An electron and a repulsive charge in a hard sphere with an electric field and a magnetic field

In atomic units and without spin, H = ½(p + A)² + 1/r + 6z, with A = 2(−y, x, 0), in the continuum ball r < 1, with ψ = 0 at its wall. Enclose E, the lowest level with L_z = 0. Levels are counted within that sector.

Bounds are rounded outwards (lower ones and floors down, upper ones up). Gaps come from the printed numbers.

Split off U = 6z + 2(x² + y²), which is at least −6 in the ball. The rest, including 2L_z, separates, and local energies bound its first levels:
level | orbital | at least | with U = −6
1 | 1s | 7.27 | 1.27
2 | 2p | 11.92 | 5.92
3 | 3d | 18.23 | 12.23
4 | 2s | 22.79 | 16.79

Try f = (1 − r)Y(0, 0), where Y(ℓ, m) are normalized spherical harmonics with Condon–Shortley signs.
  zY(0, 0) = r[(√3/3)Y(1, 0)], and ⟨r⟩ = 1/2.
  (x² + y²)Y(0, 0) = r²[(2/3)Y(0, 0) − (2√5/15)Y(2, 0)], and ⟨r²⟩ = 2/7.
With ⟨½p²⟩ = 5 and ⟨1/r⟩ = 5/2, E ≤ 5 + 2.5 + 8/21 ≤ 7.89, and the variance is 16.91. Temple's bound E ≥ ⟨H⟩ − variance/(ρ − ⟨H⟩) needs a floor ρ under level 2 but above ⟨H⟩, and 5.92 is too low.

To raise it, replace U by sU − 6(1 − s), so that every level rises with s. A floor ρ for one level then stays valid at larger s. There, each negative root of (H − ρ)v = μ(H − ρ)²v in a basis gives a floor ρ + 1/μ for one of the levels below (Lehmann). With 105 polynomials, and each s chosen beforehand from their Ritz values:
s | floor used | new floors, from level 1 | seconds, given the matrices
0.65 | 16.79 for level 4 | 5.10, 10.07, 16.40 | 0.006
1 | 16.40 for level 3 | 6.91, 12.32 | 0.005
With ρ = 12.32 as the floor for level 2, the single function f gives E ≥ 7.881 − 16.91/4.439 ≥ 4.0. Three orthogonal functions, each normalized, do better:
function | row of H | row of H² | coefficient
(1 − r)Y(0, 0) | 7.8810, −1.0709, 1.8516 | 79.02, −56.05, 36.88 | 10
(1 − r)(r − 1/2)Y(0, 0) | −1.0709, 24.9444, 1.2247 | −56.05, 893.75, 46.62 | 1
r(1 − r)Y(1, 0) | 1.8516, 1.2247, 12.5833 | 36.88, 46.62, 196.69 | −2
That mixture has ⟨H⟩ ≈ 762.9968/105 ≈ 7.26664, ⟨H²⟩ ≈ 6799.83/105 ≈ 64.760 and variance 11.9559, so 4.9 ≤ E ≤ 7.3.

Lehmann's lower bound is Temple's for the best mixture. Here it and Ritz's upper bound use polynomials in r, x, y and z that vanish at the wall, and Δ ≈ 5.41 is the distance to level 2.
degree | functions | Lehmann from 12.32 | Ritz | gap/Δ | seconds, given the matrices
1 | 1 | 4.0 | 7.9 | 0.72 | 0.003
2 | 3 | 4.9 | 7.2 | 0.43 | 0.004
3 | 6 | 6.888 | 6.948 | 0.011 | 0.004
4 | 10 | 6.905 | 6.919 | 0.0026 | 0.005
5 | 15 | 6.91625 | 6.91685 | 1.1e-4 | 0.005
7 | 28 | 6.9167406 | 6.9167464 | 1.1e-6 | 0.006
9 | 45 | 6.9167462696 | 6.9167462757 | 1.1e-9 | 0.005
The first floor, 5.92, is below E itself.

The best function has ⟨z⟩ ≈ −0.236 (f has 0) and ⟨x² + y²⟩ ≈ 0.184 (f has 0.190), and its largest weights are 0.86087 on Y(0, 0), 0.13271 on Y(1, 0), 0.00625 on Y(2, 0), 1.6e-4 on Y(3, 0) and 2.7e-6 on Y(4, 0) (uncertified).

Scaling the applied fields:
factor | steps in s | level 2's floor before | after | lower | upper
0.1 | 1 | 11.32 | 11.93 | 7.2705 | 7.2706
0.3 | 1 | 10.12 | 11.96 | 7.2405 | 7.2406
0.7 | 1 | 7.72 | 12.12 | 7.0945 | 7.0946
1 | 2 | 5.92 | 12.32 | 6.9167 | 6.9168
1.3 | 2 | 4.12 | 12.57 | 6.6883 | 6.6884